Local energies of the spin-½ Ising two-leg ladder with a field along x

Each cell n ∈ ℤ has spins aₙ and bₙ of length ½ (ħ = 1), and

H = Σₙ [−aᶻₙaᶻₙ₊₁ − bᶻₙbᶻₙ₊₁ − aᶻₙbᶻₙ − 0.5 (aˣₙ + bˣₙ)].

Bound the ground-state energy per cell, e, by Barta's inequality with Jastrow functions.

Bounds are rounded outwards (lower ones down, upper ones and ⟨H⟩ up). Gaps come from the printed bounds.

No off-diagonal element in the z basis is positive. The ground state is then nonnegative, so for any ψ > 0, e is an average of the local energy Hψ/ψ per cell over configurations, and at least its minimum. A pattern lists the sites in the order a₁, b₁, a₂, … and repeats.

For ψ = 1 the local energy is −1.25 on ↑↑, −0.75 on ↑↓, −0.5 on ↑↑↑↓, −0.25 on ↑↑↓↓ and −7/12 on ↑↑↑↑↓↓, and a search of all patterns finds nothing lower than −1.25.

For ψ = Πₙ u^(2 (aᶻₙbᶻₙ + bᶻₙaᶻₙ₊₁)), lowering aᶻₙ multiplies ψ by u^(−2bᶻₙ₋₁ − 2bᶻₙ); lowering bᶻₙ, by u^(−2aᶻₙ − 2aᶻₙ₊₁) (with the values before the move).

pattern | local energy | at u = 5/4
↑↑ | −0.75 − 0.5u⁻² | −1.0700
↑↓ | −0.25 − 0.5u² | −1.0313
↑↑↑↓ | −0.25 − 0.125(u⁻² + u²) | −0.5253
↑↑↓↓ | −0.25 | −0.2500
↑↑↑↑↑↓ | −5/12 − 0.25u⁻² − (1/12)u² | −0.7069

Each piece of the local energy depends on at most three consecutive spins, so a configuration is a path through overlapping words, and the lowest is a cycle. The table shows a few, including the lowest from a search of them all, the pattern ↑↑, so e ≥ −1.07.

For ψ = Πₙ u^(2 (aᶻₙbᶻₙ + aᶻₙaᶻₙ₊₁ + bᶻₙaᶻₙ₊₁ + bᶻₙbᶻₙ₊₁)), lowering aᶻₙ multiplies ψ by u^(−2aᶻₙ₋₁ − 2bᶻₙ₋₁ − 2bᶻₙ − 2aᶻₙ₊₁); lowering bᶻₙ, by u^(−2bᶻₙ₋₁ − 2aᶻₙ − 2aᶻₙ₊₁ − 2bᶻₙ₊₁).

pattern | local energy | at u = 10/7
↑↑ | −0.75 − 0.5u⁻⁴ | −0.87005
↑↓ | −0.75 | −0.7500
↑↑↑↓ | −0.125 − 0.25u⁻² − 0.125u⁴ | −0.7681
↑↑↓↓ | 0.25 − 0.5u² | −0.7704
↑↑↑↑↑↓ | −0.25 − (1/12)(u⁻⁴ + u⁴) − (1/3)u⁻² | −0.7804
↑↑↓↑↑↓ | −1/12 − (1/6)u⁴ | −0.7775

With words of five spins, the search finds no cycle below the pattern ↑↑, so e ≥ −0.87005.

For ψ = Πₙ u^(2 (aᶻₙbᶻₙ + bᶻₙaᶻₙ₊₁)) v^(2 (aᶻₙaᶻₙ₊₁ + bᶻₙbᶻₙ₊₁)) w^(2 (aᶻₙbᶻₙ₊₁ + bᶻₙaᶻₙ₊₂)) t^(2 (aᶻₙaᶻₙ₊₂ + bᶻₙbᶻₙ₊₂)), lowering aᶻₙ multiplies ψ by u^(−2bᶻₙ₋₁ − 2bᶻₙ) v^(−2aᶻₙ₋₁ − 2aᶻₙ₊₁) w^(−2bᶻₙ₋₂ − 2bᶻₙ₊₁) t^(−2aᶻₙ₋₂ − 2aᶻₙ₊₂); lowering bᶻₙ, by u^(−2aᶻₙ − 2aᶻₙ₊₁) v^(−2bᶻₙ₋₁ − 2bᶻₙ₊₁) w^(−2aᶻₙ₋₁ − 2aᶻₙ₊₂) t^(−2bᶻₙ₋₂ − 2bᶻₙ₊₂).

pattern | local energy | at u = 4/3, v = 9/7, w = 7/6, t = 8/7
↑↑ | −0.75 − 0.5u⁻²v⁻²w⁻²t⁻² | −0.8457
↑↓ | −0.25 − 0.5u²v⁻²w²t⁻² | −0.8104
↑↑↑↓ | −0.125(u⁻²v²w⁻²t⁻² + u²v²w²t⁻²) − 0.25v⁻²t⁻² | −0.5640
↑↑↓↓ | 0.25 − 0.5v²t⁻² | −0.3828
↑↑↑↑↑↓ | −0.25 − (1/12)(u⁻²v⁻²w²t⁻² + u²v²w²t²) − (1/6)(u⁻²w⁻² + v⁻²w⁻²t⁻²) | −0.8405
↑↑↑↑↓↓↓↓ | −0.25 − 0.25(u⁻²w²t² + t²) | −0.8265
↑↑↑↑↓↑↑↑↑↓ | −0.15 − 0.2(u⁻²t⁻² + v⁻²w⁻²) − 0.1u²v²w²t² | −0.8475

With words of nine spins, the search finds no cycle below the pattern ↑↑↑↑↓↑↑↑↑↓, so e ≥ −0.8475.

A matrix-product state of bond dimension 16 gives e ≤ −0.83455. Each row below optimizes one factor for every product of z components of its type and of even degree. Distances count places in the order above. The factors printed above were simplified, so a row of the same type can do better. A gap is the distance to −0.83455 as a fraction of |e| ≈ 0.83455.

products | factors | e ≥ | gap | some lowest patterns | ⟨H⟩ in ψ | time
pairs, distance ≤ 1 | 2 | −1.060 | 27% | ↑↑, ↓↑, ↓↓ | −0.559 | 0.01 s
pairs, distance ≤ 2 | 4 | −0.858 | 2.8% | ↑↑, ↓↓, ↑↑↓↑↑↓ | −0.749 | 0.01 s
pairs, distance ≤ 3 | 6 | −0.851 | 2.0% | ↑↑, ↓↑, ↓↓ | −0.777 | 0.02 s
pairs, distance ≤ 4 | 8 | −0.847 | 1.5% | ↑↑, ↓↓, ↑↑↑↑↓↓↓↓ | −0.788 | 0.03 s
pairs, distance ≤ 5 | 10 | −0.8446 | 1.2% | ↑↑, ↑↓, ↓↓ | −0.796 | 0.06 s
pairs, distance ≤ 6 | 12 | −0.8436 | 1.1% | ↑↑, ↓↓, ↑↑↑↑↑↑↓↓ | not computed | 0.2 s
degree ≤ 4, distance ≤ 3 | 8 | −0.847 | 1.5% | ↑↑, ↓↑, ↓↓ | −0.784 | 0.03 s
degree ≤ 4, distance ≤ 4 | 16 | −0.8380 | 0.41% | ↑↑, ↓↓, ↑↑↓↓ | −0.804 | 0.07 s

So local energies and that state give −0.8380 ≤ e ≤ −0.83455. The lower bound comes from the optimized factors of the row “degree ≤ 4, distance ≤ 4”, by a separate certificate that is not printed. For comparison, locally translation-invariant density matrices on seven spins give e ≥ −0.83511 (0.3 s), a gap of 0.00056, which is 6.2 times narrower than the 0.00345 of local energies. Altogether, with those density matrices, −0.83511 ≤ e ≤ −0.83455.